35 particles with the Coulomb repulsion 1/r in a periodic 2D cell

35 identical classical particles lie in a periodic cell of area 35, which is a √3 : 2 rectangle. They and their images interact by v(r) = 1/r, in a uniform neutralizing background. Enclose e₀, the least value of the energy per particle e.

Bounds, including those on the frustration, are rounded outwards (lower ones down, upper ones up) after allowing for numerical error, which can move even a round value. Gaps come from the printed bounds.

The edges are 5.506, 6.357, and the wave exp(2πik·x) with indices (n₁ n₂) has k² = q/121.244, where q = 4n₁² + 3n₂². Take Ewald's split v = s + w with s = erfc(√π r)/r, and let a hat denote the Fourier transform. Then e = b + ½ Σ s(r) + ½ Σ m ŵ(k). The first sum is over a particle's partners and images, averaged over particles, and the second over k ≠ 0, with m = |Σ exp(2πik·x)|²/1225. The constant is b = [−ŝ(0) − w(0)]/2 = −2. Both sums are nonnegative, so e₀ ≥ −2.0001.

A Bravais lattice fits if its reciprocal basis has integer indices with determinant ±35. The best found are:
basis | q | first three r (partners) | ½ Σ s | ½ Σ m ŵ | e, at most
(5 3) (0 7) | 127, 147 | 1.023 (2), 1.101 (2), 1.105 (2) | 0.02041 | 0.02041 | −1.95918
(1 6) (6 1) | 112, 147 | 0.961 (2), 1.101 (2), 1.201 (2) | 0.024064 | 0.024064 | −1.95187
(3 −5) (4 5) | 111, 139 | 0.957 (2), 1.071 (2), 1.271 (2) | 0.0252 | 0.0252 | −1.9496
(5 1) (0 7) | 103, 147 | 0.922 (2), 1.101 (2), 1.31 (2) | 0.02874 | 0.02874 | −1.9425
None of 304 numerical descents beats the first.

Following Delsarte and Yudin, move a function g(x) = Σ g_k cos(2πk·x)/35 from the first sum to the second. Both stay nonnegative if g lies below s summed over images and g_k ≥ −ŵ(k), and the bound rises by [g₀ − g(0)]/2. Linear programs find g, and Taylor bounds on boxes prove the inequality. Gaps are relative to the 0.0408 between b and the upper bound. Unused waves have g_k = 0, so their ½ Σ m ŵ is dropped, which is listed for the best trial on the same scale. The relaxed (dual) optimum can give an unused wave an impossible m ≤ −0.002, and the first with k² < 5.5 is named.
q up to | waves | lower bound | gap | dropped | violated | seconds
39 | 36 | −1.9966 | 92% | 50% | m(2 3) = −0.68 | 0.1
79 | 74 | −1.9842 | 61% | 50% | m(3 4) = −0.68 | 0.3
127 | 118 | −1.9808 | 53% | 25% | m(6 3) = −0.18 | 0.4
271 | 250 | −1.96050 | 3.2% | under 0.1% | m(3 9) = −0.24 | 0.5
403 | 374 | −1.96002 | 2.1% | under 0.1% | m(4 11) = −0.020 | 1.5
607 | 556 | −1.96002 | 2.1% | under 0.1% | m(8 11) = −0.0023 | 1.8
So −1.96002 ≤ e₀ ≤ −1.95918.

Some waves of the best certificate, with m averaged over those related by symmetry (uncertified; 0 means zero within the solvers' tolerance):
indices | number | q | k | ŵ | ŵ + g_k | m, relaxed | m, trial
(0 1) | 2 | 3 | 0.157 | 4.41 | 4.42 | 0 | 0
(1 0) | 2 | 4 | 0.182 | 3.57 | 3.58 | 0 | 0
(1 1) | 4 | 7 | 0.240 | 2.28 | 2.28 | 0 | 0
(5 1) | 4 | 103 | 0.922 | 0.0226 | 0.00422 | 0 | 0
(0 6) | 2 | 108 | 0.944 | 0.0191 | 0.0026 | 0 | 0
(3 5) | 4 | 111 | 0.957 | 0.0172 | 0.0015 | 0 | 0
(1 6) | 4 | 112 | 0.961 | 0.0166 | 0.0015 | 0 | 0
(4 4) | 4 | 112 | 0.961 | 0.0166 | 0.0015 | 0 | 0
(5 2) | 4 | 112 | 0.961 | 0.0166 | 0.0013 | 0 | 0
(2 6) | 4 | 124 | 1.011 | 0.0111 | 0 | 0.15 | 0
(5 3) | 4 | 127 | 1.023 | 0.0101 | 0 | 0.14 | 0.50
(4 5) | 4 | 139 | 1.071 | 0.00680 | 0 | 0.12 | 0
(3 6) | 4 | 144 | 1.090 | 0.00578 | 0 | 0.50 | 0
(6 0) | 2 | 144 | 1.090 | 0.00578 | 0 | 0.53 | 0
(0 7) | 2 | 147 | 1.101 | 0.00525 | 0 | 0.19 | 1
(6 1) | 4 | 147 | 1.101 | 0.00525 | 0 | 0.11 | 0
(5 4) | 4 | 148 | 1.105 | 0.00508 | 0 | 0.11 | 0.50
(1 7) | 4 | 151 | 1.116 | 0.00462 | 0 | 0.026 | 0
(6 2) | 4 | 156 | 1.134 | 0.00394 | 0.00054 | 0 | 0
(2 7) | 4 | 163 | 1.159 | 0.00315 | 0.00062 | 0 | 0
Over all waves, and from unrounded values, the trial's ½ Σ (ŵ + g_k) m is under 1% of the gap, and its pairs' s − g is the rest.

The infinite triangular crystal has e = −1.960516. This cell provably frustrates it, by between 0.00049 and 0.0014 per particle.